Free energy of a spin-1/2 Heisenberg cluster of seven sites

Quantum spins a, b, c, d, e, f, g of size 1/2 have H = ΣJ S·S′ = 3 (a·b + c·f) + a·e + b·e + c·d + d·f + d·g + e·g. With ħ and Boltzmann's constant 1, bound F = −T ln Z at T = 2.

Bounds are rounded outwards (lower ones down, upper ones up), and the gaps between them come from the printed numbers.

There are 2⁷ = 128 states. With X = S(S + 1) = 3/4, the means mₙ of Hⁿ over them are m₁ = 0, m₂ = ΣJ²XX′/3 = (2×9×(3/4)² + 6×(3/4)²)/3 = 9/2 and, with two triangles, abe and cdf, m₃ = (2/3)ΣΠ(JX) − ΣJ³XX′/6 = (2/3)(2×81/64) − (135/4)/6 = −63/16. Exact integer traces give the next ones as 1599/32, −1005/8, 54969/64, −434511/128.

Adding angular momenta, 3 a·b ≥ −9/4, e·(a + b + g) ≥ −5/4, d·(c + f + g) ≥ −5/4 and 3 c·f ≥ −9/4, so H ≥ −7. Parallel spins give the ceiling 3.

Z/128 is the mean over the spectrum of φ(x) = exp(−(1/2)x), whose derivatives alternate in sign. A Gauss, Radau or Lobatto rule replaces the spectrum by a few weighted nodes with the same first K moments. It fixes none, one or both of those two ends as nodes, and the others are the roots of an orthogonal polynomial. By Hermite's remainder it overestimates Z if it has a node at −7, and otherwise underestimates it.
K = 2: Radau gives (9/107) φ(−7) + (98/107) φ(9/14) ≈ 2.785 + 0.664, so F ≥ −12.181.
   Radau gives (2/3) φ(−3/2) + (1/3) φ(3) ≈ 1.4113 + 0.0744, so F ≤ −10.495.
K = 3: Lobatto gives (171/5410) φ(−7) + 0.6967 φ(−75/88) + (307/1130) φ(3) ≈ 1.0467 + 1.0669 + 0.0606, so F ≥ −11.258.
   Gauss, from the roots of 8x² + 7x − 36, gives 0.3990 φ((−7 − √1201)/16) + 0.6010 φ((−7 + √1201)/16) ≈ 1.467 + 0.253, so F ≤ −10.788.
K = 4: Radau, from the roots of 14736x² − 2800x − 56223, gives 0.01472 φ(−7) + 0.4902 φ(−1.861) + 0.4951 φ(2.051) ≈ 0.487 + 1.243 + 0.178, so F ≥ −10.997.
   Radau, from the roots of 48x² + 160x − 39, gives 0.2085 φ((−20 − √517)/12) + 0.5888 φ((−20 + √517)/12) + (59/291) φ(3) ≈ 1.2373 + 0.5253 + 0.0452, so F ≤ −10.888.
K = 5: Lobatto, from the roots of 90668x² + 198174x − 162349, gives 0.0069887 φ(−7) + 0.29191 φ(−2.8205) + 0.52049 φ(0.63484) + 0.18061 φ(3) ≈ 0.231 + 1.196 + 0.379 + 0.040, so F ≥ −10.931.
   Gauss, from the roots of x³ + 2.4429x² − 8.9666x − 7.0556, gives 0.12183 φ(−4.1832) + 0.5205 φ(−0.6931) + 0.3577 φ(2.433) ≈ 0.987 + 0.736 + 0.106, so F ≤ −10.911.
K = 6: Radau, from the roots of x³ + 1.2948x² − 8.7485x − 2.6752, gives 0.0035569 φ(−7) + 0.17743 φ(−3.5480) + 0.50381 φ(−0.29580) + 0.31520 φ(2.5490) ≈ 0.118 + 1.046 + 0.584 + 0.088, so F ≥ −10.920.
   Radau, from the roots of x³ + 4.8196x² − 1.0443x − 8.9867, gives 0.07588 φ(−4.625) + 0.3959 φ(−1.494) + 0.3778 φ(1.300) + 0.1504 φ(3) ≈ 0.766 + 0.836 + 0.197 + 0.034, so F ≤ −10.915.

Twenty traces took <0.01 s. Gaps are relative to −T ln 128 − F, which is 1.21 at the last row's midpoint.
K | F ≥ | F ≤ | gap
6 | −10.9192 | −10.9159 | 0.27%
7 | −10.91715 | −10.91670 | 0.037%
8 | −10.916884 | −10.916827 | 0.0047%
9 | −10.9168479 | −10.9168416 | 0.00052%
10 | −10.91684369 | −10.91684310 | 4.9×10⁻⁵%
For the lower bound at K = 6, the bond-by-bond floor −9 gives −10.9214, and the floor −5.51 from a certified diagonalization gives −10.9176.

The susceptibility has χT = tr M²e^(−H/T)/Z, with M = ΣSᶻ. The same rules bound that trace, on the spectrum weighted by M², and it is divided by the opposite bound on Z. The mean of M² over all states is ΣX/3 = 7/4, that of M²H is (2/9)ΣJXX′ = 3/2, and higher powers of H give 121/16, 621/64, 8133/128, 1353/32. With K = 12:
T | F ≥ | F ≤ | χT ≥ | χT ≤
8 | −39.107 | −39.106 | 1.561 | 1.562
4 | −20.004 | −20.003 | 1.375 | 1.376
2 | −10.917 | −10.916 | 1.043 | 1.044
1 | −7.143 | −7.142 | 0.622 | 0.623
1/2 | −5.973 | −5.969 | 0.337 | 0.345